# Aronszajn's intermediate Hamiltonians, which keep a few squares of a positive perturbation: one C–H σ bond and one C–O π bond of formyl chloride

Formyl chloride (CHClO, SMILES O=CCl). Bond lengths in Å: O–C 1.18; C–H 1.10. We keep 4 electrons in 4 localized RHF/6-31G orbitals, and freeze the other 28. Filled in the mean field: 1 = π(O–C), 2 = σ(C–H). Empty: 3 = σ*(C–H), 4 = π*(O–C). The exchange integrals (pq|pq) listed below are rounded up, to keep the repulsion positive.

H = Σ h_pq E_pq + ½ Σ (pq|rs) (E_pq E_rs − δ_qr E_ps), where E_pq = a†_p↑ a_q↑ + a†_p↓ a_q↓. It is defined by these rounded integrals, in units of 5 millihartree, with h_pq = h_qp and (pq|rs) = (qp|rs) = (rs|pq). Any others are zero.
h11 = −378, h22 = −450, h33 = −260, h44 = −319, h14 = 20, h23 = −33
(11|11) = 116, (11|22) = 74, (11|33) = 72, (11|44) = 106, (22|22) = 142, (22|33) = 128, (22|44) = 89, (33|33) = 127, (33|44) = 85, (44|44) = 110
(12|12) = 4, (13|13) = 2, (14|14) = 34, (23|23) = 32, (24|24) = 8, (34|34) = 5
(11|14) = 18, (11|23) = 15, (22|14) = −21, (22|23) = 5, (33|14) = −18, (33|23) = −2, (44|14) = 1, (44|23) = 20
(12|13) = 2, (12|24) = −5, (12|34) = −3, (13|24) = −3, (13|34) = −3, (14|23) = −7, (24|34) = 5

Proved bounds are rounded outwards, and the gaps between them come from the printed numbers. Means, estimates and other approximate numbers below are rounded one at a time, so a list of them can miss its exact total in the last digit, and one that shows as zero may just be small.

Let E be the lowest energy of 4 electrons in a singlet. The plan is to write H = B + V, where B's spectrum is known and V is positive, and then to keep just enough of V. We use the whole space to decide what to keep. But the proof needs V's action on only a few states, so it also works when there are infinitely many, provided that B has only finitely many levels, and no continuum, below E. Write n1 = E_11, T12 = E_12 + E_21 and so on.

## A trial state

H is small enough to diagonalize numerically, so we use the ground state and its energy to choose a short trial state, allowing up to nine configurations and 30 determinants in all. For an upper bound, mix these configurations, where |↑20↓⟩ means a†_1↑ a†_2↑ a†_2↓ a†_4↓ acting on the vacuum, and so on:
φ1 = |2200⟩
φ2 = |0202⟩
φ3 = |2020⟩
φ4 = |↑↓↑↓⟩ − |↑↓↓↑⟩ − |↓↑↑↓⟩ + |↓↑↓↑⟩
φ5 = |↑20↓⟩ − |↓20↑⟩
φ6 = |0022⟩
φ7 = |2002⟩
The determinant |2200⟩ has the energy −2·378 − 2·450 + 116 + 142 + 4·74 − 2·4 = −1110. By the Slater–Condon rules, the lower triangle of ⟨φi|H + 1110|φj⟩ is
φ1: 0
φ2: 34, 164
φ3: 32, 0, 361
φ4: 20, 2, 2, 912
φ5: 2, −32, 0, −16, 218
φ6: 0, 32, 34, 20, 0, 519
φ7: 8, 4, 5, −6, 10, 2, 298
Take ψ = 100 φ1 − 20 φ2 − 9 φ3 − 2 φ4 − 4 φ5 + 2 φ6 − 2 φ7. Then ⟨ψ|H + 1110|ψ⟩ = −109647 and ⟨ψ|ψ⟩ = 10537, so E ≤ −1110 − 109647/10537 ≤ −1120.40.

## Choosing the solvable part

Taking V to be the whole repulsion would leave a lowest energy of about −1679, which is far too low. So put only the repulsion of the density's fluctuation into V. That is ½ Σ (pq|rs) δE_pq δE_rs, with each δE measured from its mean in φ1, and an exact Cholesky factorization shows that it is a sum of squares. What it leaves of H is
−812 − 76 n1 − 111 n2 + 57 n3 − 7.5 n4 + 8.5 T14 + 2 T23
Squaring a_p ± a_q and its adjoint bounds each ±T_pq by n_p + n_q, by 4 − n_p − n_q, and so by 2. Use the first if φ1 has fewer than two electrons in p and q, the second if it has more, and otherwise 2. Putting those squares into V too leaves
B = −833 − 76 n1 − 111 n2 + 57 n3 − 7.5 n4

From here on, measure energies from −1110, so that the upper bound from ψ is −10.40. With the occupations written in a row, the lowest of B's 20 singlet levels are
−97 for 2200, −28.5 for 1201, 6.5 for 2101, 36 for 1210, 40 for 0202
Each square that we keep will have rank one, so adding it to B can lift only one level past a given energy. So a tight bound needs a square for each level of B below E. If no level lies between E and the energy of ψ, that is two squares.

## Keeping one square

Since V = H − B is positive, the Cauchy–Schwarz inequality gives V ≥ V|ψ⟩⟨ψ|V/⟨ψ|V|ψ⟩. More generally, for several states u,
V ≥ Σ V|u_j⟩ (S⁻¹)_jk ⟨u_k|V, with S_jk = ⟨u_j|V|u_k⟩,
because the difference is (1 − R)† V (1 − R), for R = Σ |u_j⟩ (S⁻¹)_jk ⟨u_k|V. Call B plus the right-hand side H′. It acts on each u just as H does, so it is best to start with a good trial state.
For the normalized ψ, V has a mean of about 78.0, and Vψ has a length of about 88.4, with 91% of its weight on 2200 and 5.7% on 2020, leaving out any smaller parts.

The lowest levels of H′ are now about −28.63, −10.50 and 6.50. In its lowest state, the part of V that has been left out has a mean of about 137.45.

## The second square

Let w be the lowest state of H′, normalized, and V′ the part of V that is left out. Adding a state χ to the u raises the energy of w by ⟨χ|V′|w⟩²/⟨χ|V′|χ⟩, but the lowest level can't rise past the present second one. For each new square, we evaluate that formula for every configuration of up to six determinants that the u don't already span. The leading candidates are those in the top three, either by that formula or by their weight in w. Here are the leading candidates out of 20 configurations, with computed values.

|2200⟩: weight 0.009 in w, raises its energy by 2.13, new lowest level −27.77
|↑20↓⟩ − |↓20↑⟩: weight 0.991 in w, raises its energy by 137.44, new lowest level −10.52
|↑02↓⟩ − |↓02↑⟩: weight 0.000 in w, raises its energy by 6.47, new lowest level −24.32
|0202⟩: weight 0.000 in w, raises its energy by 3.81, new lowest level −27.28

Take χ1 = |↑20↓⟩ − |↓20↑⟩. For the normalized χ1, V has a mean of about 137.5, and Vχ1 has a length of about 144.2, with 91% of its weight on 1201, 4.9% on 1021 and 2.5% on 0202, leaving out any smaller parts.

The lowest levels of H′ are now about −10.52, 6.50 and 36.00. In its lowest state, the part of V that has been left out has a mean of about 0.12.
The lowest level is now within about 12% of the upper bound, which is our rule for stopping.

## Proving the bound

Completing squares in two different orders shows that the number of levels of H′ below L is the number of levels of B below L, less the number of negative eigenvalues of the Weinstein–Aronszajn matrix
W_jk = S_jk + ⟨u_j|V (B − L)⁻¹ V|u_k⟩.
Take L = −10.53, which has two levels of B below it. With the states as written, and not normalized, the lower triangle of W is about
ψ: −304
χ1: 671, −1797
Gaussian elimination in exact arithmetic, on the unrounded matrix, gives pivots of about −304 and −315, of which two are negative. So H′ has no level below L, and E ≥ −1110 − 10.53 = −1120.53.

## Result

So −1120.53 ≤ E ≤ −1120.40 is proved for this Hamiltonian. The window is 0.13 wide (about 0.65 millihartree), against the 10.4 by which the upper bound lies below the mean-field determinant. Diagonalizing in floating point gives E ≈ −1120.47, which isn't part of the proof.

# The same method for one C–H σ bond and one C–O π bond of formyl chloride with its C–H bond stretched to 1.50 Å

Formyl chloride (CHClO, SMILES O=CCl), with its C–H bond stretched from 1.10 to 1.50 Å. Bond lengths in Å: O–C 1.18. We keep 4 electrons in 4 localized RHF/6-31G orbitals, and freeze the other 28. Filled in the mean field: 1 = π(O–C), 2 = σ(C–H). Empty: 3 = σ*(C–H), 4 = π*(O–C). The exchange integrals (pq|pq) listed below are rounded up, to keep the repulsion positive.

H = Σ h_pq E_pq + ½ Σ (pq|rs) (E_pq E_rs − δ_qr E_ps), where E_pq = a†_p↑ a_q↑ + a†_p↓ a_q↓. It is defined by these rounded integrals, in units of 5 millihartree, with h_pq = h_qp and (pq|rs) = (qp|rs) = (rs|pq). Any others are zero.
h11 = −369, h22 = −386, h33 = −276, h44 = −306, h14 = 13, h23 = −39
(11|11) = 117, (11|22) = 68, (11|33) = 67, (11|44) = 106, (22|22) = 118, (22|33) = 110, (22|44) = 82, (33|33) = 112, (33|44) = 79, (44|44) = 110
(12|12) = 3, (13|13) = 2, (14|14) = 33, (23|23) = 32, (24|24) = 8, (34|34) = 5
(11|14) = 19, (11|23) = 17, (22|14) = −18, (22|23) = 8, (33|14) = −14, (33|23) = −1, (44|23) = 23
(12|13) = 2, (12|24) = −4, (12|34) = −3, (13|24) = −3, (13|34) = −2, (14|23) = −8, (24|34) = 5

Let E be the lowest energy of 4 electrons in a singlet.

## A trial state

H is small enough to diagonalize numerically, so we use the ground state and its energy to choose a short trial state, allowing up to nine configurations and 30 determinants in all. For an upper bound, mix these configurations, where |↑20↓⟩ means a†_1↑ a†_2↑ a†_2↓ a†_4↓ acting on the vacuum, and so on:
φ1 = |2200⟩
φ2 = |0202⟩
φ3 = |2020⟩
φ4 = |↑↓↑↓⟩ − |↑↓↓↑⟩ − |↓↑↑↓⟩ + |↓↑↓↑⟩
φ5 = |0022⟩
φ6 = |↑20↓⟩ − |↓20↑⟩
φ7 = |2002⟩
φ8 = |2↑↓0⟩ − |2↓↑0⟩
φ9 = |0↑↓2⟩ − |0↓↑2⟩
The determinant |2200⟩ has the energy −2·369 − 2·386 + 117 + 118 + 4·68 − 2·3 = −1009. By the Slater–Condon rules, the lower triangle of ⟨φi|H + 1009|φj⟩ is
φ1: 0
φ2: 33, 165
φ3: 32, 0, 212
φ4: 22, 4, 4, 618
φ5: 0, 32, 33, 22, 373
φ6: 0, −38, 0, −20, 0, 216
φ7: 8, 3, 5, −6, 2, 8, 244
φ8: 2, 0, −16, −12, 0, −26, 10, 266
φ9: 0, 20, 0, 38, 2, −26, 4, 66, 592
Take ψ = 200 φ1 − 40 φ2 − 30 φ3 − 7 φ4 + 6 φ5 − 7 φ6 − 5 φ7 − 4 φ8 + 2 φ9. Then ⟨ψ|H + 1009|ψ⟩ = −526862 and ⟨ψ|ψ⟩ = 42895, so E ≤ −1009 − 526862/42895 ≤ −1021.28.

## Choosing the solvable part

Taking V to be the whole repulsion would leave a lowest energy of about −1540, which is far too low. So put only the repulsion of the density's fluctuation into V. That is ½ Σ (pq|rs) δE_pq δE_rs, with each δE measured from its mean in φ1, and an exact Cholesky factorization shows that it is a sum of squares. What it leaves of H is
−742 − 76.5 n1 − 94.5 n2 + 2.5 n3 − 8 n4 + 8.5 T14 + 4 T23
Squaring a_p ± a_q and its adjoint bounds each ±T_pq by n_p + n_q, by 4 − n_p − n_q, and so by 2. Use the first if φ1 has fewer than two electrons in p and q, the second if it has more, and otherwise 2. Putting those squares into V too leaves
B = −767 − 76.5 n1 − 94.5 n2 + 2.5 n3 − 8 n4

From here on, measure energies from −1009, so that the upper bound from ψ is −12.28. With the occupations written in a row, the lowest of B's 20 singlet levels are
−100 for 2200, −31.5 for 1201, −21 for 1210, −13.5 for 2101, −3 for 2110, 37 for 0202, 47.5 for 0211
Each square that we keep will have rank one, so adding it to B can lift only one level past a given energy. So a tight bound needs a square for each level of B below E. If no level lies between E and the energy of ψ, that is four squares.

## Keeping one square

For the normalized ψ, V has a mean of about 77.1, and Vψ has a length of about 87.0, with 95% of its weight on 2200 and 2.9% on 2020, leaving out any smaller parts.

The lowest levels of H′ are now about −31.54, −21.00 and −13.50. In its lowest state, the part of V that has been left out has a mean of about 139.61.

## The second square

Here are the leading candidates out of 20 configurations, with computed values.

|2200⟩: weight 0.002 in w, raises its energy by 0.20, new lowest level −31.46
|↑20↓⟩ − |↓20↑⟩: weight 0.997 in w, raises its energy by 139.61, new lowest level −21.00
|↑02↓⟩ − |↓02↑⟩: weight 0.000 in w, raises its energy by 6.65, new lowest level −28.02
|0202⟩: weight 0.000 in w, raises its energy by 5.43, new lowest level −29.70

Take χ1 = |↑20↓⟩ − |↓20↑⟩. For the normalized χ1, V has a mean of about 139.5, and Vχ1 has a length of about 147.2, with 90% of its weight on 1201, 4.7% on 1021 and 3.3% on 0202, leaving out any smaller parts.

The lowest levels of H′ are now about −21.00, −13.50 and −12.41. In its lowest state, the part of V that has been left out has a mean of about 121.00.

## The third square

|2200⟩: weight 0.000 in w, raises its energy by 0.00, new lowest level −21.00
|2↑↓0⟩ − |2↓↑0⟩: weight 0.000 in w, raises its energy by 0.00, new lowest level −21.00
|↑2↓0⟩ − |↓2↑0⟩: weight 1.000 in w, raises its energy by 121.00, new lowest level −13.50
|↑↓20⟩ − |↓↑20⟩: weight 0.000 in w, raises its energy by 2.80, new lowest level −19.84
|02↑↓⟩ − |02↓↑⟩: weight 0.000 in w, raises its energy by 7.98, new lowest level −18.61

Take χ2 = |↑2↓0⟩ − |↓2↑0⟩. For the normalized χ2, V has a mean of about 121.0, and Vχ2 has a length of about 127.8, with 90% of its weight on 1210, 7.5% on 0211 and 2.2% on 1120, leaving out any smaller parts.

The lowest levels of H′ are now about −13.50, −12.41 and −3.28. In its lowest state, the part of V that has been left out has a mean of about 111.33.
The lowest level is now within about 12% of the upper bound, which is our rule for stopping.

## Proving the bound

Take L = −13.51, which has three levels of B below it. With the states as written, and not normalized, the lower triangle of W is about
ψ: −47715
χ1: −2.94, −1807
χ2: 0, 0, −1817
Gaussian elimination in exact arithmetic, on the unrounded matrix, gives pivots of about −47715, −1807 and −1817, of which three are negative. So H′ has no level below L, and E ≥ −1009 − 13.51 = −1022.51.

## Result

So −1022.51 ≤ E ≤ −1021.28 is proved for this Hamiltonian. The window is 1.23 wide (about 6.2 millihartree), against the 12.28 by which the upper bound lies below the mean-field determinant. Diagonalizing in floating point gives E ≈ −1021.34, which isn't part of the proof.

# The same method for one C–H σ bond and one C–O π bond of formyl chloride with its C–H bond stretched to 2.10 Å

Formyl chloride (CHClO, SMILES O=CCl), with its C–H bond stretched from 1.10 to 2.10 Å. Bond lengths in Å: O–C 1.18. We keep 4 electrons in 4 localized RHF/6-31G orbitals, and freeze the other 28. Filled in the mean field: 1 = π(O–C), 2 = σ(C–H). Empty: 3 = σ*(C–H), 4 = π*(O–C). The exchange integrals (pq|pq) listed below are rounded up, to keep the repulsion positive.

H = Σ h_pq E_pq + ½ Σ (pq|rs) (E_pq E_rs − δ_qr E_ps), where E_pq = a†_p↑ a_q↑ + a†_p↓ a_q↓. It is defined by these rounded integrals, in units of 5 millihartree, with h_pq = h_qp and (pq|rs) = (qp|rs) = (rs|pq). Any others are zero.
h11 = −364, h22 = −337, h33 = −268, h44 = −297, h14 = 8, h23 = −46
(11|11) = 119, (11|22) = 63, (11|33) = 62, (11|44) = 105, (22|22) = 100, (22|33) = 91, (22|44) = 77, (33|33) = 93, (33|44) = 72, (44|44) = 110
(12|12) = 3, (13|13) = 2, (14|14) = 33, (23|23) = 31, (24|24) = 8, (34|34) = 5
(11|14) = 20, (11|23) = 18, (22|14) = −16, (22|23) = 12, (33|14) = −10, (44|14) = −2, (44|23) = 25
(12|13) = 2, (12|24) = −4, (12|34) = −3, (13|24) = −3, (13|34) = −2, (14|23) = −8, (24|34) = 5

Let E be the lowest energy of 4 electrons in a singlet.

## A trial state

H is small enough to diagonalize numerically, so we use the ground state and its energy to choose a short trial state, allowing up to nine configurations and 30 determinants in all. For an upper bound, mix these configurations, where |↑20↓⟩ means a†_1↑ a†_2↑ a†_2↓ a†_4↓ acting on the vacuum, and so on:
φ1 = |2200⟩
φ2 = |2020⟩
φ3 = |0202⟩
φ4 = |↑↓↑↓⟩ − |↑↓↓↑⟩ − |↓↑↑↓⟩ + |↓↑↓↑⟩
φ5 = |0022⟩
φ6 = |↑20↓⟩ − |↓20↑⟩
φ7 = |2↑↓0⟩ − |2↓↑0⟩
φ8 = |2002⟩
φ9 = |↑02↓⟩ − |↓02↑⟩
The determinant |2200⟩ has the energy −2·364 − 2·337 + 119 + 100 + 4·63 − 2·3 = −937. By the Slater–Condon rules, the lower triangle of ⟨φi|H + 937|φj⟩ is
φ1: 0
φ2: 31, 129
φ3: 33, 0, 171
φ4: 22, 4, 4, 448
φ5: 0, 33, 31, 22, 288
φ6: 0, 0, −44, −20, 0, 218
φ7: 0, −24, 0, −16, 0, −26, 180
φ8: 8, 5, 3, −6, 2, 8, 10, 198
φ9: 0, 20, 0, 22, −24, 62, −26, 4, 464
Take ψ = 200 φ1 − 47 φ2 − 39 φ3 − 9 φ4 + 10 φ5 − 9 φ6 − 6 φ7 − 6 φ8 + 4 φ9. Then ⟨ψ|H + 937|ψ⟩ = −661850 and ⟨ψ|ψ⟩ = 44456, so E ≤ −937 − 661850/44456 ≤ −951.88.

## Choosing the solvable part

Taking V to be the whole repulsion would leave a lowest energy of about −1450, which is far too low. So put only the repulsion of the density's fluctuation into V. That is ½ Σ (pq|rs) δE_pq δE_rs, with each δE measured from its mean in φ1, and an exact Cholesky factorization shows that it is a sum of squares. What it leaves of H is
−690 − 78.5 n1 − 82 n2 − 27.5 n3 − 11 n4 + 10 T14 + 4.5 T23
Squaring a_p ± a_q and its adjoint bounds each ±T_pq by n_p + n_q, by 4 − n_p − n_q, and so by 2. Use the first if φ1 has fewer than two electrons in p and q, the second if it has more, and otherwise 2. Putting those squares into V too leaves
B = −719 − 78.5 n1 − 82 n2 − 27.5 n3 − 11 n4

From here on, measure energies from −937, so that the upper bound from ψ is −14.88. With the occupations written in a row, the lowest of B's 20 singlet levels are
−103 for 2200, −52 for 1210, −48.5 for 2110, −35.5 for 1201, −32 for 2101, −1 for 0220, 2.5 for 1120, 6 for 2020
Each square that we keep will have rank one, so adding it to B can lift only one level past a given energy. So a tight bound needs a square for each level of B below E. If no level lies between E and the energy of ψ, that is five squares.

## Keeping one square

For the normalized ψ, V has a mean of about 76.1, and Vψ has a length of about 84.7, with 97% of its weight on 2200, leaving out any smaller parts.

The lowest levels of H′ are now about −52.00, −48.52 and −35.55. In its lowest state, the part of V that has been left out has a mean of about 121.00.

## The second square

Here are the leading candidates out of 20 configurations, with computed values.

|2200⟩: weight 0.000 in w, raises its energy by 0.00, new lowest level −52.00
|2↑↓0⟩ − |2↓↑0⟩: weight 0.000 in w, raises its energy by 0.00, new lowest level −52.00
|↑2↓0⟩ − |↓2↑0⟩: weight 1.000 in w, raises its energy by 121.00, new lowest level −48.52
|↑↓20⟩ − |↓↑20⟩: weight 0.000 in w, raises its energy by 3.09, new lowest level −51.11
|02↑↓⟩ − |02↓↑⟩: weight 0.000 in w, raises its energy by 6.54, new lowest level −50.08

Take χ1 = |↑2↓0⟩ − |↓2↑0⟩. For the normalized χ1, V has a mean of about 121.0, and Vχ1 has a length of about 127.2, with 90% of its weight on 1210, 6.3% on 0211 and 2.5% on 1120, leaving out any smaller parts.

The lowest levels of H′ are now about −48.52, −35.55 and −32.02. In its lowest state, the part of V that has been left out has a mean of about 138.48.

## The third square

|2200⟩: weight 0.001 in w, raises its energy by 0.19, new lowest level −48.46
|2↑↓0⟩ − |2↓↑0⟩: weight 0.999 in w, raises its energy by 138.47, new lowest level −35.69
|2020⟩: weight 0.000 in w, raises its energy by 2.14, new lowest level −47.90
|0202⟩: weight 0.000 in w, raises its energy by 0.00, new lowest level −48.52
|0↑↓2⟩ − |0↓↑2⟩: weight 0.000 in w, raises its energy by 6.54, new lowest level −45.87

Take χ2 = |2↑↓0⟩ − |2↓↑0⟩. For the normalized χ2, V has a mean of about 138.5, and Vχ2 has a length of about 145.0, with 91% of its weight on 2110 and 5.2% on 0112, leaving out any smaller parts.

The lowest levels of H′ are now about −35.69, −32.02 and −15.26. In its lowest state, the part of V that has been left out has a mean of about 141.92.

## The fourth square

|2200⟩: weight 0.004 in w, raises its energy by 0.32, new lowest level −35.60
|↑20↓⟩ − |↓20↑⟩: weight 0.986 in w, raises its energy by 141.89, new lowest level −32.02
|↑02↓⟩ − |↓02↑⟩: weight 0.000 in w, raises its energy by 5.69, new lowest level −33.43
|0202⟩: weight 0.000 in w, raises its energy by 6.58, new lowest level −33.62

Take χ3 = |↑20↓⟩ − |↓20↑⟩. For the normalized χ3, V has a mean of about 144.5, and Vχ3 has a length of about 152.5, with 90% of its weight on 1201, 4.2% on 0202 and 4.1% on 1021, leaving out any smaller parts.

The lowest levels of H′ are now about −32.02, −15.26 and −1.31. In its lowest state, the part of V that has been left out has a mean of about 110.75.

## The fifth square

|2↑0↓⟩ − |2↓0↑⟩: weight 0.999 in w, raises its energy by 110.75, new lowest level −15.26
|20↑↓⟩ − |20↓↑⟩: weight 0.000 in w, raises its energy by 2.81, new lowest level −31.14
|↑↓20⟩ − |↓↑20⟩: weight 0.000 in w, raises its energy by 0.04, new lowest level −32.01
|↑↓02⟩ − |↓↑02⟩: weight 0.000 in w, raises its energy by 3.12, new lowest level −30.83
|02↑↓⟩ − |02↓↑⟩: weight 0.000 in w, raises its energy by 0.04, new lowest level −32.01

Take χ4 = |2↑0↓⟩ − |2↓0↑⟩. For the normalized χ4, V has a mean of about 111.0, and Vχ4 has a length of about 114.0, with 95% of its weight on 2101, 2.5% on 2011 and 2.5% on 1102, leaving out any smaller parts.

The lowest levels of H′ are now about −15.26, −1.43 and −0.96. In its lowest state, the part of V that has been left out has a mean of about 1.84.
The lowest level is now within about 12% of the upper bound, which is our rule for stopping.

## Proving the bound

Take L = −15.26, which has five levels of B below it. With the states as written, and not normalized, the lower triangle of W is about
ψ: −832.7
χ1: 0, −441.3
χ2: −814.6, 0, −835.3
χ3: 109.8, 0, 256.8, −1712
χ4: 0, 69.97, 0, 0, −1220
Gaussian elimination in exact arithmetic, on the unrounded matrix, gives pivots of about −833, −441, −38, −1117 and −1209, of which five are negative. So H′ has no level below L, and E ≥ −937 − 15.26 = −952.26.

## Result

So −952.26 ≤ E ≤ −951.88 is proved for this Hamiltonian. The window is 0.38 wide (about 1.9 millihartree), against the 14.88 by which the upper bound lies below the mean-field determinant. Diagonalizing in floating point gives E ≈ −952.00, which isn't part of the proof.